Bounds on the magnetization curve of the spin-1/2 Heisenberg antiferromagnet on the frustrated bilayer square lattice, J = (1/4, 1, 1/4)

Spins 1/2 sit on the infinite frustrated bilayer square lattice. Its 2D cell has two sites (A1, A2), and A1(1,0) is A1 shifted by (1,0) cells. Each cell's nine bonds form three symmetry classes:
class 1, J₁ = 1/4: A1–A1(1,0), A1–A1(0,1), A2–A2(1,0), A2–A2(0,1) (in a layer, making separate nets)
class 2, J₂ = 1: A1–A2 (rungs, making dimers)
class 3, J₃ = 1/4: A1–A2(1,0), A1–A2(−1,0), A1–A2(0,1), A1–A2(0,−1) (diagonals between the layers, making separate nets)
H = Σ J Sᵢ·Sⱼ − h Σ Sᶻᵢ counts each bond once, with ħ = 1. Bound the ground-state energy per site e at every h ≥ 0, and the field h* at which all spins become polarized.

Decimal bounds and ranges are rounded outwards (lower ends down, upper ends up). Gaps come from the rounded bounds.

Let c₁, c₂, c₃ be the mean of ⟨S·S⟩ over each class, and m that of ⟨Sᶻ⟩. Then e = (1/2)c₁ + (1/2)c₂ + (1/2)c₃ − hm. A piece with total spin T has Tᶻ ≤ T, so any rising line under its levels, plotted against T, is an operator inequality in Tᶻ. Averaged over the piece's symmetry copies, it holds for these means in any state. S₁, S₂, … are a piece's spins as listed, and a sum of spins shares its letter with its quantum number.

The bond A1–A1(1,0) has levels −3/4, 1/4 at T = 0, 1, so c₁ ≥ max[−3/4, 2m − 3/4].
The bond A1–A2 likewise gives c₂ ≥ max[−3/4, 2m − 3/4].
The bond A1–A2(1,0) likewise gives c₃ ≥ max[−3/4, 2m − 3/4].
(a) On the triangle {A1, A2, A2(1,0)}, T = S₁+S₂+S₃ gives S₁·S₂ + S₁·S₃ + S₂·S₃ = (1/2)T(T+1) − 9/8. Its lowest level for each T is −3/4, 3/4 at T = 1/2, 3/2, and Tᶻ averages to 3m. So
  c₁ + c₂ + c₃ ≥ max[−3/4, (9/2)m − 3/2].

Minimizing e under these, with c₁ ≤ 1/4, c₂ ≤ 1/4, c₃ ≤ 1/4 and |m| ≤ 1/2, gives a broken line:
h | optimal c₁, c₂, c₃ | optimal m | e ≥
0 to 9/4 | 1/12, −5/12, −5/12 | 1/6 | −3/8 − (1/6)h
above 9/4 | 1/4, 1/4, 1/4 | 1/2 | 3/8 − (1/2)h
As e is concave in h, and its slope is at least −1/2, only the corners need proof, each by a positive combination of the inequalities:
  h = 0: e = (1/2)(c₁ + c₂ + c₃) ≥ −3/8
  h = 9/4: e = (1/4)(2c₁ + 2c₂ + 2c₃ − 9m) ≥ −3/4

Trial states give upper bounds. In the cone state the spins have azimuth 0° at A1, 180° at A2 in every cell, and one polar angle θ. So e ≤ −(1/8) sin²θ + (3/8) cos²θ − (1/2)h cos θ, which is least at cos θ = (1/2)h, up to 1.
State 1 has each class-2 bond at its lowest level with T = Tᶻ = 0: c₁ = 0, c₂ = −3/4, c₃ = 0 and m = 0, so e ≤ −3/8.
State 2 has all spins up: c₁ = 1/4, c₂ = 1/4, c₃ = 1/4 and m = 1/2, so e ≤ 3/8 − (1/2)h.

The pieces are added one at a time below. Gaps are relative to 0.375, the size of the trial energy at h = 0. The last column is what the inequalities allow once e is at most the trial energy, before that is rounded.
h | e ≥ from bonds | with (a) | e ≤ | gap | m over its saturated value
0 | −1.125 | −0.375 | −0.375 (state 1) | 0% | ≤ 0.34
0.5 | −1.125 | −0.459 | −0.375 (state 1) | 22% | ≤ 0.43
1 | −1.125 | −0.542 | −0.375 (state 1) | 45% | ≤ 0.60
1.5 | −1.125 | −0.625 | −0.406 (cone) | 58% | 0.04 to 0.92
2 | −1.125 | −0.709 | −0.625 (state 2) | 22% | 0.25 to 1.00

Above h = 9/4 the lower bound equals the polarized state's energy, so h* ≤ 9/4. The cone is lower than that state up to h = 2. So 2.000 ≤ h* ≤ 2.250.